Two qubits with YY coupling, and one mode with anisotropic coupling

With Pauli matrices X, Y, Z and an untruncated oscillator a, in units of a's quantum,
H = Z₁ + Z₂ − 0.5Y₁Y₂ + a†a + [(0.4X₁ + 0.2iY₁)a† + h.c.].
Bound the ground energy E from below, by sums of squares and by constraints on the ground state's moments.

Bounds are rounded outwards (lower ones down, upper ones up). Gaps and percentages come from the printed numbers.

H is real and commutes with Z₁Z₂(−1)^(a†a). A Ritz state with up to 6 quanta gives E ≤ −2.17634380, which is S ≈ 0.115 below the uncoupled level at −2.0616. Dropping the square A†A with A = 0.4X₁ + 0.2iY₁ + a leaves −0.2 + 1.16Z₁ + Z₂ − 0.5Y₁Y₂, so E ≥ −2.4172, a gap of 2.1 S.

Any other squares A†A may be dropped too, if what remains acts on the qubits alone. Letting A combine a, a† and qubit operators of the same symmetry gives −2.1825, closing 97% of that gap. Further terms in A, the best pair first, with the runners-up in brackets:
Z₁Z₂a and Z₁Z₂a†: −2.176391, 99.98% closed (in their place, the pair with Z₁a would reach about −2.176392 and that with X₁X₂a −2.180190).

Pruned and rounded, such a certificate is H = R + Σ Qᵢⱼvᵢ†vⱼ, with Q positive semidefinite and given by its lower triangle:
v = (X₁, iY₁, iZ₁Y₂, a, a†),
Q = [0.561; −0.5, 0.486; −0.13, 0.116, 0.031; 0.2, 0.006, −0.047, 0.922; 0.2, −0.194, −0.047, 0, 0.078].
Expanding reproduces H's terms with oscillators, here up to adjoints:
X₁a: 0.2 + 0.2 = 0.4
iY₁a: −0.006 − 0.194 = −0.2
a†a: 0.922 + 0.078 = 1
iZ₁Y₂a: 0.047 − 0.047 = 0
What remains is R = −1.156 + Z₂ − 0.24Y₁Y₂, whose lowest eigenvalue gives E ≥ −2.185. This short version closes 96% of the first gap.

Allowing every A that is linear in the oscillator is the same as minimizing ⟨H⟩ over moments of degree 2 with all ⟨A†A⟩ ≥ 0, and gives −2.17634381. An eigenstate also has ⟨[H, O]⟩ = 0.
A ground state has ⟨O†[H, O]⟩ ≥ 0 as well, since O cannot lower its energy. One case limits the fourth moment:
O = a²: ⟨0.8X₁a†²a + 0.4iY₁a†²a + 2a†²a²⟩ ≤ 0.

With O running over the products whose commutator fits the degree, and ⟨Oᵢ†[H, Oⱼ]⟩ a positive matrix, these constraints leave the bound at −2.17634381, a gap of 8.7e-8 S, both at degree 2 (27 moments, 40 ms) and at degree 4 (65 moments, 70 ms). The solver's residuals are bounded with the ground state's ‖aᵏψ‖ ≤ 0.6ᵏ, which follows from taking those powers for O. Maximizing ⟨H⟩ under all the constraints gives E ≤ −2.1763438 with no trial state.

With ⟨H⟩ held below the Ritz bound, the squares and commutators of degree 4, with the limits on fourth moments, enclose these moments of the equal mixture of ground states:
moment | optimum with squares of degree 2 (uncertified) | proved
⟨Z₁⟩ | −0.901 | [−0.9010, −0.9009]
⟨Z₂⟩ | −0.972 | [−0.9723, −0.9722]
⟨Y₁Y₂⟩ | 0.234 | [0.2338, 0.2339]
⟨X₁a⟩ | −0.190 | [−0.1902, −0.1901]
⟨iY₁a⟩ | 0.181 | [0.1808, 0.1809]
⟨a²⟩ | 0.040 | [0.0398, 0.0399]
⟨a†a⟩ | 0.038 | [0.0382, 0.0383]